Magnetization steps of spins 1 on a ring of 10 with third-neighbour bonds

All 10 sites have spin s = 1. H = Σ J Sᵢ·Sⱼ over 20 bonds:
J = 1 on the path 1–2–…–10, 1–4, 1–8, 1–10, 2–5, 2–9, 3–6, 3–10, 4–7, 5–8, 6–9, 7–10
Bound the lowest energy E(S) of each total spin. With M the total Sᶻ, which M are provably the ground state's in H − hM?

Bounds on E(S) are rounded outwards (lower ones down, upper ones up). Gaps, steps and percentages come from the printed numbers.

The polarized state has E(10) = 20×1 = 20. A magnon Σ uᵢS⁻ᵢ lowers this by ε if εuᵢ = Σⱼ J sⱼ(uᵢ − uⱼ). Here Σⱼ J sⱼ is 4 on every site, which leads to ε(ε − 3)⁴(ε − 5)⁴(ε − 8) = 0. The largest ε is 8. With each spin split into 2s spins 1/2, magnons are bosons whose hard cores and SᶻSᶻ repulsion (J > 0) only raise the energy, so E(10 − k) ≥ 20 − 8k, and ε is the saturation field. A mode with this ε has u = 1 on {1,3,5,7,9} and −1 on {2,4,6,8,10}.

For S = 3, split H − 4M into solvable pieces and their symmetry images, whose minima add up to a lower bound. S(A) sums the spins on the sites A, and a ⊗ b → c gives the sizes of two spins and of their sum. M′ is a piece's own M:
  (1/6) S(1,3)·S(2,4) − (1/3)M′ is least at 2 ⊗ 2 → 1: (1/6)×(−5) − (1/3)×1 = −7/6 [30 images]
Bonds in several pieces get their full J: 6×1/6 = 1 on 1–2 (and bonds equivalent by symmetry). The pieces' fields total 12×1/3 = 4 on every site. The sum is −30×7/6 = −35, so at M = S, E(S) ≥ −35 + 4S.

A moment bound minimizes ⟨H⟩ requiring only ⟨O†O⟩ ≥ 0 for spin polynomials O of a given degree (at degree 3, scalars and vectors on connected sites), and that S² acts as S(S+1) in the moments used. From degree 2 it also uses two facts about a sector's lowest state: ⟨[H, Sᵢ·Sⱼ×Sₖ]⟩ = 0, and ⟨[O, [H, O]]⟩ ≥ 0 for O = Σ c Sᵢ·Sⱼ. At S = 3 the sizes are 3 (<0.1 s), 24 (<0.1 s) and 102 (0.2 s) moments. Certified bounds on E(S), with the pieces retuned for each S:
S | multiplets | magnons ≥ | pieces ≥ | degree 1 ≥ | degree 2 ≥ | degree 3 ≥ | trial ≤
9 | 9 | 12.000 | 12.000 | −4.001 | 11.903 | 11.999 | 12.000
8 | 45 | 4.000 | 4.000 | −11.201 | 4.614 | 4.747 | 4.753
7 | 155 | −4.000 | −3.000 | −17.601 | −1.872 | −1.731 | −1.719
6 | 405 | −12.000 | −9.000 | −23.201 | −7.551 | −7.419 | −7.403
5 | 837 | −20.000 | −15.000 | −28.001 | −12.419 | −12.308 | −12.289
4 | 1398 | −28.000 | −19.000 | −32.001 | −16.476 | −16.390 | −16.371
3 | 1890 | −36.000 | −23.000 | −35.201 | −19.723 | −19.659 | −19.642
2 | 2025 | −44.000 | −25.000 | −37.601 | −22.159 | −22.113 | −22.099
1 | 1585 | −52.000 | −25.000 | −39.201 | −23.782 | −23.748 | −23.738
0 | 603 | −60.000 | −25.000 | −40.001 | −24.589 | −24.560 | −24.558

Relative to the spectrum's width, about 20 + 24.558 = 44.558, the worst gaps to the trial energies are 80% for magnons (at S = 0), 7.5% for pieces (at S = 3), 36% for degree 1 (at S = 9), 0.34% for degree 2 (at S = 7) and 0.043% for degree 3 (at S = 4).

M = S is lowest wherever its trial energy − hS is below the lower bound − hS′ of every other spin S′. That proves these steps below saturation:
  M = 0 between h = 0 and −23.748 + 24.558 = 0.81
  M = 1 between h = −23.738 + 24.56 = 0.822 and −22.113 + 23.738 = 1.625
  M = 2 between h = −22.099 + 23.748 = 1.649 and −19.659 + 22.099 = 2.44
  M = 3 between h = −19.642 + 22.113 = 2.471 and −16.39 + 19.642 = 3.252
  M = 4 between h = −16.371 + 19.659 = 3.288 and −12.308 + 16.371 = 4.063
  M = 5 between h = −12.289 + 16.39 = 4.101 and −7.419 + 12.289 = 4.87
  M = 6 between h = −7.403 + 12.308 = 4.905 and −1.731 + 7.403 = 5.672
  M = 7 between h = −1.719 + 7.419 = 5.7 and 4.747 + 1.719 = 6.466
  M = 8 between h = 4.753 + 1.731 = 6.484 and 12 − 4.753 = 7.247
  M = 9 between h = 12 − 4.747 = 7.253 and 20 − 12 = 8
The widest of these, at M = 0, spans 10% of the saturation field. The graph is bipartite, so Lieb–Mattis gives S = 0 at h = 0 without any numerics.